A donor in a parabolic dot and a magnetic field

The confinement has ω_x = 1, ω_y = 1 and ω_z = 1, and B = 0.25 lies along z. In effective atomic units and without spin, H = ½(p + A)² + ½x² + ½y² + ½z² − 1/r, with A = (−0.125y, 0.125x, 0). Enclose E, the lowest level with L_z = m = −2 and even parity under z → −z, in the 3D continuum.

Bounds, including intermediate ones, are rounded outwards (lower ones down, upper ones up). Gaps and percentages come from the printed numbers.

In this sector H = H₀ − 1/r with H₀ = ½p² + (65/128)ρ² + ½z² − 0.25, where ρ² = x² + y². Its transverse frequency is 1.0078. Its spectrum in the sector starts at E₀ = 3·1.0078 + 0.5·1 − 0.25 ≈ 3.273.

Dropping the harmonic terms leaves the Coulomb level n = 3, so E ≥ −1/18 − 0.25. By the diamagnetic inequality, 0.235(p + A)² − 1/r ≥ −0.5/0.47. The rest of H is at least 2.4245, so E ≥ 1.3606. The tangent (65/128)ρ² ≥ 1.9378 − 1.84875/ρ² turns |m| = 2 into 0.55 and n into 1.55, so dropping the well in z, E ≥ 1.4796. Giving 0.08p² to the attraction puts its level n = 3 at −(1/18)/0.16. Then H₀ − 0.08p² starts at 3.52335·√0.84 − 0.25 ≥ 2.9792. Together, E ≥ 2.6319. From above, the trial function r² e^(−λr) with nℓ = 3d has ⟨H⟩ = 0.5λ² − (1/3)λ − 0.25 + 7.09375/λ², and λ = 2 gives E ≤ 2.8568.

To prove E ≥ ε, show that H − ε has no negative eigenvalue. For a share t of the kinetic energy, write H − ε = [t(p² + λ²)/2 − 1/r] + W. The bracket is diagonal in the Sturmians, which are Coulomb functions with the common exponent λ and ⟨1/r⟩ = 1. Its entries are tλn − 1, with n = radial nodes + ℓ + 1, so only the first few are negative. If W ≥ 0, then W ≥ WP(PWP)⁻¹PW for any projector P (Aronszajn), and with P on a few Sturmians that leaves a finite matrix. For one function φ, with w = ⟨s, Wφ⟩ on each Sturmian s, the determinant changes sign, so that one negative eigenvalue is lifted, if ⟨φ, Wφ⟩ + Σw²/(tλn − 1) < 0. Sturmians left out of a table have w = 0.

Take t = 0.1464, λ = 2.2 and ε = 2.6509. Then H₀ − 0.0732p² starts at 3.52335·√0.8536 − 0.25 ≥ 3.0052. That is at least ε + tλ²/2 = 3.005188, so W ≥ 0. For the single Sturmian φ with nℓ = 3d,
  Wφ = [5.63376/r − 5.3209 + (65/128)ρ² + ½z²]φ.
The table has each operator's element between s and φ at λ = 1. By scaling, w is their sum with the weights −5.3209/2.2 ≈ −2.41859, 0.5078125/2.2³ ≈ 0.0476909 and 0.5/2.2³ ≈ 0.0469572, plus 5.63376 for s = φ.
s (nℓ) | overlap | ρ² | z² | w | tλn − 1 | w²/(tλn − 1)
3d | 3 | 36 | 6 | 0.37661 | −0.03376 | −4.2013
4d | −√6/2 | −18√6 | −3√6 | 0.51436 | 0.28832 | 0.91761
5d | 0 | 36√21/7 | 6√21/7 | 1.3084 | 0.6104 | 2.8046
5g | 0 | −30√7/7 | 30√7/7 | −0.0083194 | 0.6104 | 1.13e-4
6d | 0 | −9√14/7 | −3√14/14 | −0.26708 | 0.93248 | 0.076497
6g | 0 | 3√70/7 | −3√70/7 | 0.0026308 | 0.93248 | 7.42e-6
The last column and ⟨φ, Wφ⟩ = 0.37661 add up to −0.026 < 0. That lifts the bracket's only negative entry, so E ≥ 2.6509.

Now P takes all Sturmians with n ≤ N. The upper bound is Rayleigh–Ritz's in the same shells, with its own λ, and both are checked in interval arithmetic.
N | functions | λ | t | lower | upper | gap/binding | seconds, given λ
3 | 1 | 2.3 | 0.139 | 2.651 | 2.86 | 0.34 | 0.01
4 | 2 | 3 | 0.0985 | 2.6520 | 2.703 | 0.082 | 0.01
5 | 4 | 2.5 | 0.1254 | 2.6531 | 2.673 | 0.032 | 0.02
7 | 9 | 3 | 0.09827 | 2.65353 | 2.6556 | 0.0033 | 0.02
9 | 16 | 3 | 0.09827 | 2.653536 | 2.65370 | 2.6e-4 | 0.02
12 | 30 | 3 | 0.09826 | 2.653556 | 2.6535764 | 3.3e-5 | 0.03
16 | 56 | 4 | 0.063 | 2.653574963 | 2.653575006 | 6.9e-8 | 0.02
With E₀ ≈ 3.2733466556, the binding energy obeys 0.619771649 ≤ E₀ − E ≤ 0.619771693, and relative gaps use its lower end. The earlier lower bounds fall short of the best upper one by 477% (free atom), 209% (diamagnetic inequality), 189% (tangent), 3.5% (shared kinetic energy) and 0.43% (one-function projection). For a host like GaAs (mass 0.067, permittivity 12.5) the energy unit is 11.7 meV, so this level lies about 7.25 meV below E₀ at 1.69 T.

Keeping only the lowest angular momenta, at N = 12 and the same λ, with t searched afresh:
max ℓ | its weight in ψ at N = 16 (uncertified) | lower | upper
2 | 0.9999952 | 2.653547 | 2.653587
4 | 4.7e-6 | 2.653556 | 2.6535764
6 | 2.4e-11 | 2.653556 | 2.6535764
8 | <1e-12 | 2.653556 | 2.6535764

The best Ritz function's moments (uncertified), with the first trial's in brackets, are ⟨1/r⟩ ≈ 0.636 (0.667), ⟨ρ²⟩ ≈ 2.72 (3.00) and ⟨z²⟩ ≈ 0.457 (0.500).

Other levels, bounded the same way:
sector | level | lower | upper | level − E ≥ | ≤
m = 0, even in z | 1 | 0.18461 | 0.18474 | −2.46897 | −2.46883
m = 0, odd in z | 1 | 1.71563 | 1.71564 | −0.93795 | −0.93793
m = −1, even in z | 1 | 1.59725 | 1.59726 | −1.05633 | −1.05631

The sector's lowest level of H + gρ² is concave in g, and its slope is the mean ⟨ρ²⟩. So the chords between lower bounds at ±g and E ≤ 2.653575006 enclose that mean.
g | lower at g | lower at −g | mean ≥ | ≤
0.2 | 3.155439408 | 2.045867120 | 2.50 | 3.04
0.02 | 2.707530058 | 2.598611135 | 2.697 | 2.749
0.002 | 2.659014917 | 2.648124927 | 2.7199 | 2.7251
The magnetic moment is −dE/dB = 1 − 0.0625⟨ρ²⟩, so it lies between 0.82968 and 0.83001.